The best shape of cluster for the infinite-U Hubbard model on the stacked kagome lattice at n = 1/3

Spin-½ electrons move on an infinite three-dimensional lattice with sites A, B and C in each cell, and the operators c are projected so that no site is doubly occupied. Each cell's bonds, with the far end's cell offset in brackets, are of two types:
  α: A–B, A–C, B–C, B–A(1,0,0), C–A(0,1,0), B–C(1,−1,0), with t = −1
  β (between layers): A–A(0,0,1), B–B(0,0,1), C–C(0,0,1), with t = −0.25
Each site has six bonds.

  H = −Σ_bonds t T_ij,

with T_ij = Σ_σ (c†_iσ c_jσ + h.c.) and n_i = n_i↑ + n_i↓. There are n = 1/3 electrons per site, or 1 per cell, and e is the ground-state energy per site.

Which of these clusters of five sites gives the highest lower bound on e? Sites are named by position, so B100 is site B of cell (1,0,0).
  (a) A000 B000 A001 A002 A003
  (b) A011 B011 C100 C101 C102
  (c) B010 A011 B011 B012 C101
  (d) A010 B010 B011 C011 C100
  (e) A010 B010 A011 B011 C100
  (f) A001 B001 C001 A010 A011
  (g) A010 B010 C010 A011 C100
  (h) A010 B010 C010 B011 C100
  (i) A000 B000 C000 A001 B001

Bounds are rounded outwards (lower ones down, upper ones up), and a tiny safety margin can shift even round values. Gaps come from the printed numbers.

Averaging a ground state over the lattice's symmetries keeps its energy and gives equivalent terms equal means. All sites are equivalent. So if a cluster operator h has the same total coefficient, for each type of term, as one cell of H − μ Σ n_i, then 3e − μ = ⟨h⟩, which is at least the lowest level λ of h over all sectors of particle number and Sᶻ. Each bound has its own best μ, and a cluster's means refer to a mixture of the lowest states of h with the right density. A cell has six α bonds and three β bonds, so with the sites numbered as listed, equal weights are:
cluster | bonds | shape | weight of a bond (α, β) | of a site
(a) | α 12, β 13 34 45 | path | 6, 1 | 3/5
(b) | α 12 24, β 34 45 | tree | 3, 3/2 | 3/5
(c) | α 23 35, β 13 34 | star | 3, 3/2 | 3/5
(d) | α 12 25 34, β 23 | tree | 2, 3 | 3/5
(e) | α 12 25 34, β 13 24 | 4-ring, one dangling site | 2, 3/2 | 3/5
(f) | α 12 13 23 35, β 45 | triangle, two dangling sites | 3/2, 3 | 3/5
(g) | α 12 13 23 25, β 14 | triangle, two dangling sites | 3/2, 3 | 3/5
(h) | α 12 13 23 25, β 24 | triangle, two dangling sites | 3/2, 3 | 3/5
(i) | α 12 13 23 45, β 14 25 | triangle, 4-ring | 3/2, 3/2 | 3/5

Upper bounds come from trial states. Uncorrelated sites, filled at random, have energy 0. A Fermi sea with one fixed spin direction on each site (a net spin of 0.17 per site) gives e ≤ −0.6833. Separate rods holding 16/27 of the bonds, in matrix-product states of bond dimension 50, give e ≤ −0.6297. A gap is the distance from a lower bound to −0.6833, relative to the energy 0.6833 gained over the uncorrelated sites.

Each bound is at its best μ. N lists the particle numbers in one optimal mixture, with uncertified probabilities.
cluster | equal weights | optimized weights | gap | N | seconds
(a) | −2.0803 | −1.4655 | 114% | 1 (0.33), 2 (0.67) | <0.1
(b) | −1.5043 | −1.3712 | 101% | 1 (0.33), 2 (0.67) | <0.1
(c) | −1.4820 | −1.3633 | 99.5% | 1 (0.33), 2 (0.67) | <0.1
(d) | −1.4227 | −1.3641 | 99.6% | 1 (0.33), 2 (0.67) | <0.1
(e) | −1.4167 | −1.3632 | 99.5% | 1 (0.33), 2 (0.67) | <0.1
(f) | −1.0964 | −0.8334 | 22% | 0 (0.037), 1 (0.486), 2 (0.250), 3 (0.227) | <0.1
(g) | −1.1203 | −0.8334 | 22% | 0 (0.01), 1 (0.38), 2 (0.55), 3 (0.06) | <0.1
(h) | −1.1196 | −0.8334 | 22% | 0 (0.02), 1 (0.38), 2 (0.52), 3 (0.08) | <0.1
(i) | −0.9619 | −0.8334 | 22% | 1 (0.33), 2 (0.67) | <0.1

Clusters (f), (g), (h) and (i) tie for best after optimization, while with equal weights (i) is best. Reweighting helps (a) most, by 0.6148.

The weights of (a), at μ = −4.04, round to
  h = 6 T_12 + 0.44 T_13 + 0.3 T_34 + 0.01 T_45 + 6.05 n_1 + 5.7 n_2 + 0.25 n_3 + 0.11 n_4 + 0.01 n_5.
With 0, 1, 2, … electrons the lowest levels are about 0.00, −0.358, −0.355, −0.337, 0.23, 12.12. The proved minimum gives e ≥ [−0.3582 − 4.04]/3 ≥ −1.4661. A separate certificate, not shown, has less rounded coefficients, and its own minimum over all particle numbers gives −1.4655.

For (f), at μ = −2.5, h is the sum over rows of the coefficient times the average of the operators.
operators | equal share | mean at equal shares (uncertified) | optimized coefficient, rounded
T_ij on α bonds, total 6:
  T_12 | 1/4 | −0.50 | 2
  T_13, T_23 | 1/2 | −0.41 | 4
  T_35 | 1/4 | −0.77 | 0
n_i, total 7.5:
  n_1, n_2 | 2/5 | 0.42 | 4
  n_3 | 1/5 | 0.52 | 2
  n_4 | 1/5 | 0.03 | 0.75
  n_5 | 1/5 | 0.28 | 0.75
The terms that leave no choice add 0.75 T_45.
The levels are about 0.000, 0.000, 0.000, 0.000, 1.50, 7.50. The proved minimum gives e ≥ [−0.0001 − 2.5]/3 ≥ −0.8334. Equal weights let ⟨n_3⟩ exceed ⟨n_4⟩ by 0.49, and the optimum brings both to about 0.33.

The gap 0.1501 of (f) splits among the terms of H by the difference of their uncertified means:
term | coefficient per site | mean in the bound | in the best trial state | part of the gap
T_ij on α bonds | 2 | −0.3333 | −0.3246 | 0.017
T_ij on β bonds | 0.25 | −0.6667 | −0.1365 | 0.133

Two shapes can share H, each adding its own λ. Pairing (f) with (a) gives −0.8142, with (c) −0.8256 and with (b) −0.8271, and pairing it with (d), (e), (g), (h) or (i) gains nothing at this precision.

Result: −0.8142 ≤ e ≤ −0.6833, a gap of 19%. The lower bound comes from pairing (f) with (a), by a separate certificate that is not shown.